Relaxation rate of a birth–death process with mate-limited reproduction

A count n = 0, 1, 2, … rises by one at rate b(n) = 100/(n² + 9) + n²/(n + 2) (cooperatively repressed production + mate-limited reproduction) and falls by one at rate d(n) = 3n (decay). Bound the generator's gap Δ, with no cut-off on n.

Bounds are rounded outwards (lower ones down, upper ones up), and the constant B in Hardy's inequality is rounded up. Percentages come from the printed bounds.

For any observable f, the differences f(n+1) − f(n) decay under a tridiagonal matrix whose row n is −d(n), a(n) = b(n) + d(n+1), −b(n+1). Constants drop out, so its lowest level is Δ. A positive trial vector with successive ratios v(n) gives Chen's Barta-type bound Δ ≥ inf κ(n), κ = a(n) − d(n)/v(n−1) − b(n+1)v(n).
With v = 1, κ = (2n⁶ + 14n⁵ + 74n⁴ + 458n³ + 1764n² + 2888n + 2040)/[(n + 2)(n + 3)(n² + 9)(n² + 2n + 10)], and runs 34/9, 181/39, 4.34, 166/45, 3.15, 2.79, …. Its infimum is the limit n → ∞, so Δ ≥ 2.
With v = 21/20, κ = (13n⁷ + 378n⁶ + 2436n⁵ + 11418n⁴ + 64673n³ + 244204n² + 380218n + 246540)/[140(n + 2)(n + 3)(n² + 9)(n² + 2n + 10)], and runs 3.26, 4.35, 4.25, 3.78, 3.40, 3.17, 3.05, 3.01, 3.01, 3.05, …. Its least value is at n = 7, so Δ ≥ 3.01.

From π(n+1)/π(n) = b(n)/d(n+1), the equilibrium π runs 0.042, 0.16, 0.27, 0.26, 0.16, 0.071, 0.026, 0.0082, 0.0025, …, with median 3. Hardy's inequality gives Δ ≥ 1/(4B), where B is the largest product of a tail's probability and the resistance Σ1/(πb) between it and the median. From the unrounded π, the largest on each side are 0.1995 × 1.041 for n ≤ 1 and 0.1086 × 1.457 for n ≥ 5. So Δ ≥ 1/(4 × 0.208) ≥ 1.20.

To force κ ≥ x, take p(n) = b(n+1)v(n) from the pivots p(n) = a(n) − x − b(n)d(n)/p(n−1). Long values of b, d and a are shown to five digits, but used unrounded:
n | b | d | a | p at x = 3.8, rounded down | at 3.81, up
0 | 100/9 | 0 | 127/9 | 10.31 | 10.31
1 | 31/3 | 3 | 49/3 | 9.526 | 9.517
2 | 113/13 | 6 | 230/13 | 8.417 | 8.403
3 | 331/45 | 9 | 871/45 | 7.69 | 7.668
4 | 20/3 | 12 | 65/3 | 7.463 | 7.424
5 | 775/119 | 15 | 2917/119 | 7.622 | 7.545
6 | 121/18 | 18 | 499/18 | 8.047 | 7.876
7 | 1871/261 | 21 | 8135/261 | 8.66 | 8.245
8 | 2836/365 | 24 | 34.770 | 9.436 | 8.343
9 | 839/99 | 27 | 3809/99 | 10.42 | 7.239
10 | 3025/327 | 30 | 42.251 | 11.81 | 0.1036
11 | 131/13 | 33 | 599/13 | 14.11 | −3167
12 | 10.939 | 36 | 49.939 | – | –
As p(11) ≥ (5/4)b(12), continue with v = 5/4. Then κ(12 + j) − 3.8 ≥ (7j⁷ + 606j⁶ + 22472j⁵ + 462010j⁴ + 5679223j³ + 41689304j² + 169071958j + 292102620)/[20(j + 15)(j + 14)(j² + 24j + 153)(j² + 26j + 178)] ≥ 0, so Δ ≥ 3.8. The pivot −3167 shows that a finite block has a level at or below 3.81, so Δ ≤ 3.81.

The same two tests, with x optimized:
pivots kept | tail v | Δ ≥ | Δ ≤ | width over the best upper bound | seconds
2 | 9/8 | 3.60 | 9.55 | 157% | 0.4
5 | 7/6 | 3.770 | 4.73 | 25% | 0.4
7 | 8/7 | 3.7930 | 4.03 | 6.2% | 0.4
10 | 11/10 | 3.80135 | 3.821 | 0.52% | 0.3
12 | 11/10 | 3.80156 | 3.8047 | 0.083% | 0.3
15 | 11/10 | 3.80167 | 3.80184 | 0.0045% | 0.4
17 | 11/10 | 3.80167 | 3.80171 | 0.0011% | 0.3

So 3.80167 ≤ Δ ≤ 3.80171, a width of 0.0011% of the upper bound. Hardy reaches 32% of that bound, and v = 21/20 reaches 79%. The test function n has ⟨b⟩/Var n ≈ 8.16/2.11, about 1.02 times that bound (uncertified).